Shooting with a truncated series for a Coulomb-plus-quadratic potential in two dimensions

(a) A particle in two dimensions has H = −∇² + V with V = r²/20 − 16/r (ħ²/2m = 1). E₀ is its lowest energy. Enclose E₀ with a few terms of a Taylor series.
(b) As in (a), with V = 2r² − 16/r.

(a) The ground state has no node, so work among radial states. Here ∇²ψ = ψ″ + ψ′/r, with weight r.

Solve (H − E)Pφ = 0 by a series P = Σcₙrⁿ with c₀ = 1, and cut it off, leaving (H − E)Pφ = Rφ. If P > 0 and R ≥ 0, Barta's inequality gives E₀ ≥ E. If R ≤ 0 up to a first zero of P, then Pφ cut off there is a trial state, and E₀ ≤ E.

With E = −2561/10 and φ = e^(−16r), n²cₙ = (32n − 32)cₙ₋₁ + (1/10)cₙ₋₂ + (1/20)cₙ₋₄. So c₁ = 0 and c₂ = (1/10)/4 = 1/40. Stopping there,
  P = r²/40 + 1 > 0
  R = r⁴/800 + 21r²/400 + 8r/5 ≥ 0
so E₀ ≥ −2561/10 = −256.1.

With E = −2559/10 and φ = e^(−16r), n²cₙ = (32n − 32)cₙ₋₁ − (1/10)cₙ₋₂ + (1/20)cₙ₋₄. So c₁ = 0 and c₂ = (−1/10)/4 = −1/40. Stopping there,
  P(8) = 1 − 8/5 < 0
  −R = r⁴/800 − 21r²/400 + 8r/5 = r(r − 4)²(r/800 + 1/100) + 3r²/400 + 36r/25 ≥ 0 up to r = 8
so E₀ ≤ −2559/10 = −255.9.

So −256.100 ≤ E₀ ≤ −255.900, a gap of 0.078% of the kinetic energy (256). Numerically (uncertified) E₀ ≈ −255.9997. On the same scale the lower bound misses it by 0.039%, and the upper by 0.039%.

(b) With E = −256 and φ = e^(−16r), n²cₙ = (32n − 32)cₙ₋₁ + 2cₙ₋₄. So c₁ = 0 and c₂ = 0/4 = 0. Stopping there,
  P = 1 > 0
  R = 2r² ≥ 0
so E₀ ≥ −256.

With E = −2559/10 and φ = e^(−16r), n²cₙ = (32n − 32)cₙ₋₁ − (1/10)cₙ₋₂ + 2cₙ₋₄. So c₁ = 0, c₂ = (−1/10)/4 = −1/40 and c₃ = (−8/5)/9 = −8/45. Stopping there,
  P(2) = 1 − 1/10 − 64/45 < 0
  −R = 16r⁵/45 + r⁴/20 − 4r³/225 + 18077r²/1200 = (16/45)r³(r + 9/128)² + r²(18077/1200 − 4501r/230400) ≥ 0 up to r = 2
so E₀ ≤ −2559/10 = −255.9.

So −256.000 ≤ E₀ ≤ −255.900, a gap of 0.039% of the kinetic energy (256). Numerically (uncertified) E₀ ≈ −255.9883. On the same scale the lower bound misses it by 0.0046%, and the upper by 0.034%.